Anticommuting sets for the transverse-field Ising model on an infinite decorated chain of three sites per cell

Each site has a spin ½ with Pauli matrices X, Y, Z, and a string is a product of these. H is the sum of h over all shifts of the site numbers by multiples of 3. Enclose the ground-state energy per cell, e₀, for
  (a) h = −3Z₁Z₃ − 3Z₁Z₄ − 3Z₁Z₅ − 3Z₂Z₃ − 3Z₂Z₆ − 3Z₃Z₄ − 4X₁ − 4X₂ − 4X₃
  (b) h = −2Z₁Z₃ − 2Z₁Z₄ − Z₁Z₅ − 3Z₂Z₃ − 2Z₂Z₆ − 2Z₃Z₄ − X₁ − X₂ − 3X₃
  (c) h = 4Z₁Z₃ + Z₁Z₄ + Z₁Z₅ + Z₂Z₃ + Z₂Z₆ + Z₃Z₄ − 5X₁ − X₂ − 5X₃

Bounds are rounded outwards (lower ones down, upper ones up). Percentages come from the rounded numbers as printed.

(a) Giving each term its own lowest eigenvalue, e₀ ≥ −30. After averaging the state over shifts, a string and its shifts have the same mean. These terms anticommute:
  Z₁Z₃ with X₁, X₃
  Z₁Z₄ with X₁, X₄
  Z₁Z₅ with X₁, X₅
  Z₂Z₃ with X₂, X₃
  Z₂Z₆ with X₂, X₆
  Z₃Z₄ with X₃, X₄
A sum Σ aP of mutually anticommuting strings squares to Σ a², so it is at least −√(Σ a²). Splitting the terms into such groups,
  −4X₁ − 3Z₁Z₃ ≥ −√(16 + 9) = −5
  −4X₂ − 3Z₂Z₃ ≥ −√(16 + 9) = −5
  −4X₃ − 3Z₃Z₄ ≥ −√(16 + 9) = −5
  −3Z₁Z₄ − 3Z₁Z₅ − 3Z₂Z₆ ≥ −9 (term by term)
and e₀ ≥ −24.

Putting a = ⟨P⟩ gives Σ⟨P⟩² ≤ 1 on any such set. These inequalities can be added with weights, even where the sets overlap. The weighted sets
  1 × {Z₁Z₃, X₃}
  1 × {Z₂Z₃, X₂}
  1 × {Z₁Z₄, X₁}
  1 × {Z₃Z₄, X₃}
  1 × {Z₁Z₅, X₁}
  1 × {Z₂Z₆, X₂}
add up to ⟨Z₁Z₃⟩² + ⟨Z₁Z₄⟩² + ⟨Z₁Z₅⟩² + ⟨Z₂Z₃⟩² + ⟨Z₂Z₆⟩² + ⟨Z₃Z₄⟩² + 2⟨X₁⟩² + 2⟨X₂⟩² + 2⟨X₃⟩² ≤ 6. By Cauchy–Schwarz, with each squared coupling divided by its coefficient in that sum,
  ⟨h⟩² ≤ 6·(9 + 9 + 9 + 9 + 9 + 9 + 16/2 + 16/2 + 16/2) = 468,
so e₀ ≥ −6√13 ≥ −21.6334.

For an upper bound, take these blocks side by side (unnormalized, with Z = 1 on ↑), repeated every three sites:
  |↑⟩ + 7|↓⟩ on site 1, with ⟨X₁⟩ = 7/25, ⟨Z₁⟩ = −24/25
  |↑⟩ + 4|↓⟩ on site 2, with ⟨X₂⟩ = 8/17, ⟨Z₂⟩ = −15/17
  |↑⟩ + 5|↓⟩ on site 3, with ⟨X₃⟩ = 5/13, ⟨Z₃⟩ = −12/13
A term's mean is the product of its parts' means in the blocks. This gives ⟨h⟩ = −3·(−24/25)·(−12/13) − 3·(−24/25)·(−24/25) − 3·(−24/25)·(−15/17) − 3·(−15/17)·(−12/13) − 3·(−15/17)·(−12/13) − 3·(−12/13)·(−24/25) − 4·(7/25) − 4·(8/17) − 4·(5/13) ≤ −20.0505.

Hence −21.6334 ≤ e₀ ≤ −20.0505, a gap of 7.9% of the trial energy's depth below the spectrum's mean (at 0). A ring of 12 sites gives −20.098 (uncertified).

(b) Term by term, e₀ ≥ −17. Grouping the terms,
  −X₁ − 2Z₁Z₃ ≥ −√(1 + 4) = −√5
  −X₂ − 2Z₂Z₆ ≥ −√(1 + 4) = −√5
  −3X₃ − 3Z₂Z₃ ≥ −√(9 + 9) = −3√2
  −2Z₁Z₄ − 2Z₃Z₄ − Z₁Z₅ ≥ −5 (term by term)
and e₀ ≥ −5 − 3√2 − 2√5 ≥ −13.7148.

The weighted sets
  2 × {Z₁Z₃, X₃}
  3 × {Z₂Z₃, X₃}
  2 × {Z₁Z₄, X₁}
  2 × {Z₃Z₄, X₃}
  1 × {Z₁Z₅, X₅}
  2 × {Z₂Z₆, X₂}
add up to 2⟨Z₁Z₃⟩² + 2⟨Z₁Z₄⟩² + ⟨Z₁Z₅⟩² + 3⟨Z₂Z₃⟩² + 2⟨Z₂Z₆⟩² + 2⟨Z₃Z₄⟩² + 2⟨X₁⟩² + 3⟨X₂⟩² + 7⟨X₃⟩² ≤ 12. By Cauchy–Schwarz,
  ⟨h⟩² ≤ 12·(4/2 + 4/2 + 1 + 9/3 + 4/2 + 4/2 + 1/2 + 1/3 + 9/7) = 1186/7,
so e₀ ≥ −13.0165.

For an upper bound, take the state, repeated every three sites:
  7|↑↑↑⟩ + |↑↓↑⟩ + |↓↑↑⟩ on sites 2, 6 and 7, with ⟨X₂⟩ = ⟨X₆⟩ = 14/51, ⟨Z₂⟩ = ⟨Z₆⟩ = ⟨Z₆Z₇⟩ = 49/51, ⟨X₇⟩ = 0, ⟨Z₇⟩ = 1, ⟨Z₂Z₆⟩ = 47/51
This gives ⟨h⟩ = −2·(49/51) − 2 − 49/51 − 3·(49/51)·(49/51) − 2·(47/51) − 2·(49/51) − 14/51 − 3·(14/51) ≤ −12.5144.

Hence −13.0165 ≤ e₀ ≤ −12.5144, a gap of 4.0% of the trial energy's depth below the spectrum's mean (at 0). A ring of 12 sites gives −12.633.

(c) Term by term, e₀ ≥ −20. Grouping the terms,
  −5X₁ + 4Z₁Z₃ ≥ −√(25 + 16) = −√41
  −X₂ + Z₂Z₃ ≥ −√(1 + 1) = −√2
  −5X₃ + Z₃Z₄ ≥ −√(25 + 1) = −√26
  Z₁Z₄ + Z₁Z₅ + Z₂Z₆ ≥ −3 (term by term)
and e₀ ≥ −3 − √2 − √26 − √41 ≥ −15.9164.

The weighted sets
  2 × {Z₁Z₃, X₁}
  2 × {Z₁Z₃, X₃}
  1 × {Z₂Z₃, X₃}
  1 × {Z₁Z₄, X₁}
  1 × {Z₃Z₄, X₃}
  1 × {Z₁Z₅, X₁}
  1 × {Z₂Z₆, X₂}
add up to 4⟨Z₁Z₃⟩² + ⟨Z₁Z₄⟩² + ⟨Z₁Z₅⟩² + ⟨Z₂Z₃⟩² + ⟨Z₂Z₆⟩² + ⟨Z₃Z₄⟩² + 4⟨X₁⟩² + ⟨X₂⟩² + 4⟨X₃⟩² ≤ 9. By Cauchy–Schwarz,
  ⟨h⟩² ≤ 9·(16/4 + 1 + 1 + 1 + 1 + 1 + 25/4 + 1 + 25/4) = 405/2,
so e₀ ≥ −9√10/2 ≥ −14.2303.

For an upper bound, take the state, repeated every three sites:
  3|↑↑↑⟩ + 5|↑↑↓⟩ + 4|↑↓↑⟩ + 3|↑↓↓⟩ + 4|↓↑↑⟩ + 5|↓↑↓⟩ + 6|↓↓↑⟩ + 3|↓↓↓⟩ on sites 2, 4 and 6, with ⟨X₂⟩ = 28/29, ⟨Z₂⟩ = ⟨Z₂Z₆⟩ = −27/145, ⟨X₄⟩ = 132/145, ⟨Z₄⟩ = 1/29, ⟨X₆⟩ = 26/29, ⟨Z₆⟩ = 9/145, ⟨Z₄Z₆⟩ = −59/145
This gives ⟨h⟩ = 4·(−59/145) + (1/29)·(1/29) + (1/29)·(−27/145) + (−27/145)·(9/145) − 27/145 + (9/145)·(1/29) − 5·(132/145) − 28/29 − 5·(26/29) ≤ −11.8284.

Hence −14.2303 ≤ e₀ ≤ −11.8284, a gap of 20% of the trial energy's depth below the spectrum's mean (at 0). A ring of 12 sites gives −12.131.